Choosing N-representability conditions beyond P, Q and G: two empty orbitals and four lone pairs of hydroxyacetone with its C2–O3 bond stretched to 2.50 Å

Hydroxyacetone (C₃H₆O₂, SMILES CC(=O)CO, with its heavy atoms numbered from the left), with its C2–O3 bond stretched from 1.21 to 2.50 Å. We keep 8 electrons in 6 localized RHF/6-31G orbitals, and freeze the other 32. Filled in the mean field: 1 = s(O3), 2 = sp(C2), 3 = p(O3), 4 = p′(O3). Empty: 5 = p(C2), 6 = p′′(O3).

H = Σ h_pq E_pq + ½ Σ (pq|rs)(E_pq E_rs − δ_qr E_ps), where E_pq = a_p†a_q + b_p†b_q, and a and b annihilate up and down electrons. Our bounds are for this finite model, defined by these rounded integrals, with h_pq = h_qp, (pq|rs) = (qp|rs) = (rs|pq) and all others zero. All energies are in millihartree.
h11 = −5279, h22 = −2762, h33 = −4599, h44 = −4609, h55 = −2043, h66 = −4485, h12 = −66, h13 = 1, h16 = −88, h23 = 6, h26 = −543, h45 = 96
(11|11) = 795, (11|22) = 286, (11|33) = 761, (11|44) = 764, (11|55) = 203, (11|66) = 733, (22|22) = 605, (22|33) = 280, (22|44) = 280, (22|55) = 514, (22|66) = 332, (33|33) = 786, (33|44) = 710, (33|55) = 202, (33|66) = 684, (44|44) = 792, (44|55) = 202, (44|66) = 686, (55|55) = 603, (55|66) = 244, (66|66) = 736
(12|12) = 10, (13|13) = 155, (14|14) = 156, (16|16) = 146, (23|23) = 3, (24|24) = 3, (25|25) = 65, (26|26) = 62, (34|34) = 39, (36|36) = 37, (45|45) = 1, (46|46) = 37, (56|56) = 6
(11|12) = −1, (11|16) = −5, (11|23) = −2, (11|26) = 122, (11|45) = −24, (22|12) = 5, (22|13) = 1, (22|16) = 43, (22|23) = −1, (22|26) = −89, (22|45) = 7, (33|12) = 2, (33|13) = −2, (33|16) = 5, (33|23) = −2, (33|26) = 111, (33|45) = −21, (44|12) = 1, (44|13) = −1, (44|16) = 4, (44|23) = −1, (44|26) = 111, (44|45) = −25, (55|12) = −1, (55|16) = 28, (55|23) = −1, (55|26) = −94, (55|45) = 11, (66|12) = 3, (66|13) = −1, (66|16) = 11, (66|23) = −1, (66|26) = 108, (66|45) = −19
(12|16) = 36, (12|26) = 2, (13|23) = 2, (13|36) = 4, (14|15) = −7, (14|24) = 1, (14|25) = 6, (14|34) = −1, (14|46) = 4, (15|25) = −2, (15|56) = 1, (16|26) = −4, (16|36) = −1, (16|45) = 2, (23|36) = 9, (24|25) = 4, (24|46) = 9, (24|56) = −1, (25|46) = 1, (25|56) = −18, (26|45) = −7, (34|35) = −2, (46|56) = −2

How cheaply can we bound the energy E of the lowest singlet to within 1.5? The variational 2-RDM (two-electron reduced density matrix) lower bound, or bootstrap, is a semidefinite program. Its unknowns are the one- and two-body moments (expectation values), and it minimizes ⟨H⟩ under conditions that the true state meets. The moments that it finds, the minimizer, need not be those of any state. They can be taken real, and averaged over spin rotations and the changes of orbitals' signs that leave H unchanged. We start with the sum rules ⟨N⟩ = 8, ⟨E_pq N⟩ = 8⟨E_pq⟩ and ⟨S²⟩ = 0, and with ⟨O†O⟩ ≥ 0 for every O that removes two electrons (the P condition), adds two (Q) or moves one (G). At each step we try further conditions, going on to larger ones, up to a limit, if none gains much. We shortlist them by their results, and from that list keep the cheapest that meets the target, or else the cheapest that gains at least nine tenths as much as the best.

For orbital 1, say, α1 = a1†a1, β1 = b1†b1, α1′ = 1 − α1, n1 = E11, m1 = 2 − n1, S1 is its spin, and z1, s1 and d1 project on zero, single and double occupation. A configuration lists the number of electrons in each orbital. The upper bound comes from a truncated configuration-interaction (CI) trial state, here CI in the configurations 222200, 212111, 222110, 222002, 220202, 202220, 202112, 212201, 202202, 022202, 122111 and 202022, at −19971.05. Its main configurations, with their weights rounded down, are 222200 48.3%, 212111 36.1%, 222110 10.7%, 222002 1.6%, 220202 1.1%, 202220 0.61%. We build several such states with the help of full CI, which is affordable here, and pick one with a small error. Full CI also guides the search, by showing how much is left to gain. Numbers are computed in floating point unless they are called proved. Proved bounds are rounded outwards. Unproved energies and gains can be off by 1 in their last digit, as we round them so that they add up. Working uses the printed numbers, an expectation value given without working uses the unrounded moments, and a 0 may be a small number rounded.

Step 1. P, Q and G give −19987.57, which leaves a gap of 16.52. We show a few of the moments, rounded, in units of 10⁻³. We mostly pick ones that differ a lot from the trial state's, or that a test below depends on.
moment | meaning | trial state | minimizer
m2 | holes in sp(C2) | 391 | 394
m4 | holes in p′(O3) | 509 | 429
z2 | sp(C2) empty | 13 | 60
S2·S4 | spin correlation of sp(C2) and p′(O3) | −160 | −102
S5·S6 | spin correlation of p(C2) and p′′(O3) | −160 | −96
E52² | a pair from sp(C2) to p(C2) | −115 | −167
E62² | a pair from sp(C2) to p′′(O3) | −102 | −351
Against the trial state, the minimizer changes the terms of H that move no electrons by −2.5. Among the others, it saves most on moving a pair from sp(C2) to p′′(O3) (−15.4).
With K = n5 + n6 electrons excited, ⟨K(K − 1)⟩/⟨K⟩ would be 1 for double excitations alone. It is 0.90 in the trial state and 1.23 in the minimizer, whose excitations come in larger bunches.

Erdahl's T1 condition is ⟨O†O + OO†⟩ ≥ 0 for any sum O of products of three annihilators. The three-body terms cancel. T2 is like T1, but for products of a creator followed by two annihilators. The negative eigenvalues of the whole T1 matrix, over spin orbitals, add up to −477 in those units, with most weight on products of the orbitals 255 (14%), 256 (12%), 245 (10%) and 266 (9%). Those of T2 add up to −3110, led by 4†25 (7%), 6†25 (6%), 4†26 (5%) and 6†45 (5%).

To find the numbered tests, we scan thousands of simple inequalities at the minimizer, and pick a few that it breaks, favouring short ones with a large estimated gain.

(1) The spin of p(C2) can couple to sp(C2) only while that holds one electron, and S2·S5 is −¾ in a singlet and ¼ in a triplet. So S2·S5 ≤ ¼ s2.
⟨¼ s2 − S2·S5⟩ = ¼(274) − 81 = −12.5, which is impossible. The trial state gives 2.5.

(2) W = 3 S2·S6 − 5 S2·S5 vanishes unless sp(C2) has an unpaired electron. If only orbital 6 has one too, W ≥ −9/4, and if only 5 has, W ≥ −5/4. If both have, W is −½ in the quartet and −3 or 4 in the doublets. So W ≥ −3 s2.
⟨3 s2 + 3 S2·S6 − 5 S2·S5⟩ = 3(274) + 3(−192) − 5(81) = −159, which is impossible. The trial state gives 42.

T2′ extends T2 by letting each of its two squares add its own single annihilators, on any of the same orbitals, to O. Braces limit O to some orbitals. Three sets in braces give the orbitals for each of O's three factors. Doublet or quartet limits O to that spin. We can ask that a few orbitals have a positive reduced density matrix, with only the electron numbers and spins that the other orbitals can complete. Its higher moments are new unknowns, shared with any other condition on those orbitals.
A condition's cost is its number of Lagrange multipliers: one for an equation or inequality, and r(r + 1)/2 for each spin block with r rows, which makes 2034 for P, Q and G. Its least eigenvalue is that of its matrix at the current minimizer, in the moments' units, with a row for each distinct product of operators. Its gain is the rise in the bound when we add it and solve again. A density matrix has a row for each allowed state. Higher moments are chosen to make the least eigenvalue as large as possible, even where kept conditions share them.
To search for good orbitals for a type of condition, we estimate the gains of many choices, solve with up to three of the most promising, and list the best. Other candidates may just take the orbitals of a numbered test. In all we solve with 14 conditions, and list 8.
condition | cost | least eigenvalue | gain
density matrix of {2,5} | 15 | −6.4 | 0.54
(1) for every choice of orbitals | 30 | – | 0.56
quartet T2 on {2,4,6} | 45 | −20 | 1.55
T2′ on {2,6}†{2}{5} | 58 | −40 | 1.49
density matrix of {2,5,6} | 91 | −6.2 | 13.36
(2) for every choice of orbitals | 120 | – | 1.01
T1 on {4,5}{2,5,6}{2,5,6} | 130 | −43 | 5.23
doublet T2 on {2,5,6}†{2,4}{4,5} | 231 | −45 | 2.51
We keep the density matrix of {2,5,6}, and the gap falls to 3.16.

Step 2. The unit is now 10⁻⁴.
moment | meaning | trial state | minimizer
n5 | electrons in p(C2) | 4884 | 5334
m2n6 | holes in sp(C2) times electrons in p′′(O3) | 3930 | 4356
S1·S6 | spin correlation of s(O3) and p′′(O3) | −6 | −18
S4·S5 | spin correlation of p′(O3) and p(C2) | −2853 | −3152
E62 | an electron from sp(C2) to p′′(O3) | 2555 | 2834

The negative eigenvalues of T1 add up to −1272, led by 445 (16%), 266 (15%), 466 (8%) and 256 (7%). Those of T2 add up to −7759, led by 6†45 (10%), 4†26 (9%), 4†25 (6%) and 6†25 (5%).

(3) This tests the amplitude for moving two electrons from p′(O3) to sp(C2) and p′′(O3) with the T1 operators u = a2b5a6, v = b2a5a6 and w = a4b4a5, writing (u,v) for ⟨u†v + vu†⟩.
(u,u) = ⟨α2β5α6 + α2′β5′α6′⟩ = ⟨½ m2 − ¼ m2n5 − ¼ m2n6 + ¼ n5n6 − ⅓ S2·S5 + ⅓ S2·S6 − ⅓ S5·S6⟩ = ½(4246) − ¼(4311) − ¼(4356) + ¼(4131) − ⅓(953) + ⅓(−2227) − ⅓(−1669) ≈ 485
(v,v) = ⟨β2α5α6 + β2′α5′α6′⟩ = ⟨½ m2 − ¼ m2n5 − ¼ m2n6 + ¼ n5n6 − ⅓ S2·S5 − ⅓ S2·S6 + ⅓ S5·S6⟩ = ½(4246) − ¼(4311) − ¼(4356) + ¼(4131) − ⅓(953) − ⅓(−2227) + ⅓(−1669) ≈ 857
(w,w) = ⟨α4β4α5 + α4′β4′α5′⟩ = ⟨½ n5 + z4 − ½ m4n5⟩ = ½(5334) + 136 − ½(5247) = 179.5
(u,v) = ⟨−a2†b5†b2a5⟩ = ⟨⅔ S2·S5⟩ = ⅔(953) ≈ 635
(u,w) = 0
(v,w) = ⟨a6†b2†b4a4⟩ = ⟨½ E24E64⟩ = ½(321) = 160.5
For O = 4u − 3v + 2w, (O,O) = 16(485) + 9(857) + 4(179.5) − 24(635) + 16(0) − 12(160.5) = −975, which is impossible. The trial state gives 500.

(4) An odd number of electrons in p′′(O3) leaves a net spin. With Y = n6 − 1 and T = 2 S1 + S6, Y + 2Tz is odd, so its square is at least 1, and averaging over rotations gives 3Y² + 4T² ≥ 3.
⟨Y²⟩ = ⟨1 − n6 + 2 d6⟩ = 6009
⟨T²⟩ = ⟨3 s1 + ¾ s6 + 4 S1·S6⟩ = 2985
⟨3Y² + 4T² − 3⟩ = 3(6009) + 4(2985) − 30000 = −33, which is impossible. The trial state gives 13.3. Mixing in 33/46.3 ≈ 71% of the trial state would repair it, so alone it can close at most that much of the gap.

We solve with 18 conditions, and list 10.
condition | cost | least eigenvalue | gain
(4) alone | 1 | – | 0.00
density matrix of {1,6} | 15 | −0.55 | 0.01
T1 on {5}{2,4}{4,6} | 34 | −36 | 0.04
quartet T2 on {4,5,6} | 45 | −113 | 0.07
T1 on {4,5}{2,5,6}{2,5,6} | 130 | −62 | 0.16
T1 on {2,4}{2,5,6}{4,5,6} | 181 | −158 | 0.28
T1 on {2,4,5,6} | 220 | −183 | 0.32
doublet T2 on {2,4,5}†{2,5}{2,6} | 231 | −14 | 0.01
density matrix of {2,4,5,6} | 507 | −24 | 0.73
T2 on {2,4,6}†{2,4}{2,5,6} | 681 | −187 | 0.24
The last addition has cut the gain of T1 on {4,5}{2,5,6}{2,5,6} from 5.23 to 0.16. We keep the density matrix of {2,4,5,6}, and the gap falls to 2.43.

Step 3.
moment | meaning | trial state | minimizer
n5 | electrons in p(C2) | 4884 | 5233
S4·S5 | spin correlation of p′(O3) and p(C2) | −2853 | −3054
E21 | an electron from s(O3) to sp(C2) | 184 | 306
E62 | an electron from sp(C2) to p′′(O3) | 2555 | 2738
E41E52 | electrons from s(O3) to p′(O3) and from sp(C2) to p(C2) | 0 | −212

The negative eigenvalues of T1 add up to −228, led by 256 (22%), 455 (12%), 125 (12%) and 356 (7%). Those of T2 add up to −1981, led by 6†25 (6%), 4†26 (4%), 2†26 (3%) and 4†15 (3%).

(5) This tests the amplitude for moving an electron from s(O3) to sp(C2) with the T2 operators u = b1†a1a5, v = b1†a2a5, w = b2†a1a5 and x = b4†a1a2.
(u,u) = ⟨α1β1′α5 + α1′β1α5′⟩ = ⟨½ m1 − z1 + ⅔ S1·S5⟩ = 11
(v,v) = ⟨β1′α2α5 + β1α2′α5′⟩ = ⟨½ m2 − ¼ m1m2 + ¼ m1n5 − ¼ m2n5 + ⅓ S1·S2 + ⅓ S1·S5 + ⅓ S2·S5⟩ = 1350
(w,w) = ⟨α1β2′α5 + α1′β2α5′⟩ = ⟨½ m1 − ¼ m1m2 − ¼ m1n5 + ¼ m2n5 + ⅓ S1·S2 + ⅓ S1·S5 + ⅓ S2·S5⟩ = 1380
(x,x) = ⟨α1α2β4′ + α1′α2′β4⟩ = ⟨½ m4 + ¼ m1m2 − ¼ m1m4 − ¼ m2m4 + ⅓ S1·S2 + ⅓ S1·S4 + ⅓ S2·S4⟩ = 1117
(u,v) = ⟨−a2†a1 + a2†a1β1′ + a2†a1α5⟩ = ⟨−½ E21 + ½ E21m1 + ⅙ E21n5 − ⅙ E51E25⟩ = −86
(u,w) = ⟨b2†b1α1′ − b2†b1α5⟩ = ⟨½ E21m1 − ⅓ E21n5 − ⅙ E51E25⟩ = −94
(u,x) = ⟨−a5†b4†b1a2⟩ = ⟨−⅓ E41E52 − ⅙ E51E42⟩ = 93
(v,w) = ⟨−a2†b2†b1a1⟩ = ⟨−½ E21²⟩ = −26
(v,x) = ⟨a5†b4†b1a1⟩ = ⟨½ E41E51⟩ = 10
(w,x) = ⟨−a5†b4†b2a2⟩ = ⟨−½ E42E52⟩ = −238
For O = 16u + v + w − x, (O,O) = 256(11) + 1350 + 1380 + 1117 + 32(−86) + 32(−94) − 32(93) + 2(−26) − 2(10) − 2(−238) = −1669, which is impossible. The trial state gives 1791. So alone it can close at most 1669/3460 ≈ 48% of the gap.

We solve with 26 conditions, and list 12. From a long list like this one we also drop some at random, but never the best of all.
condition | cost | least eigenvalue | gain
(5) alone | 1 | – | 0.05
(5) with any coefficients | 10 | −6.3 | 0.06
quartet T2 on {1,2,6} | 45 | −3.3 | 0.06
density matrix of {1,2,6} | 91 | −0.92 | 0.28
T2′ on {1,2,5}†{1,2}{2,4} | 480 | −6.4 | 0.09
density matrix of {1,2,5,6} | 507 | −1.4 | 1.25
T1 on {5,6}{1,2,4,5}{1,2,4,6} | 573 | −26 | 0.12
T2′ on {1,2,6} | 606 | −5.8 | 0.15
T1 on {1,2,4,5,6} | 875 | −27 | 0.14
density matrices of {1,2,4,6} and {1,2,5,6} | 1014 | −1.4 | 1.26
all of T1 | 2695 | −36 | 0.26
T2 on {1,2,3,4,6}†{1,2}{2,4,5,6} | 3480 | −12 | 0.32
We keep the density matrix of {1,2,5,6}, and the gap falls to 1.18.

These three additions cost 1105, and meet the target. Leaving out each addition in turn would lose 0.00, 0.90 and 1.25. So the density matrix of {2,5,6}, the costliest that the target can spare, could now be dropped, which would save 91 and leave a gap of 1.18. For comparison, P, Q and G would leave 8.59 with all of T1 at a cost of 2695, or 4.78 with all of T2′ at a cost of 30201.

For the conditions that we kept, the Lagrange multipliers write H as a constant plus terms with nonnegative expectation values (a sum-of-squares certificate, too long to print). Rounding them and the trial state, checking in exact arithmetic and rounding the result outwards proves −19972.24 ≤ E ≤ −19971.05.
Evaluating the certificate in the trial state shows where the remaining gap is, rounded so as to add up: 0.02 in P, 0.52 in Q, 0.13 in G, 0.01 in the density matrix of {2,5,6}, 0.05 in the density matrix of {2,4,5,6} and 0.45 in the density matrix of {1,2,5,6}. Full CI gives −19971.83, so 0.78 of the gap is the trial state's own error.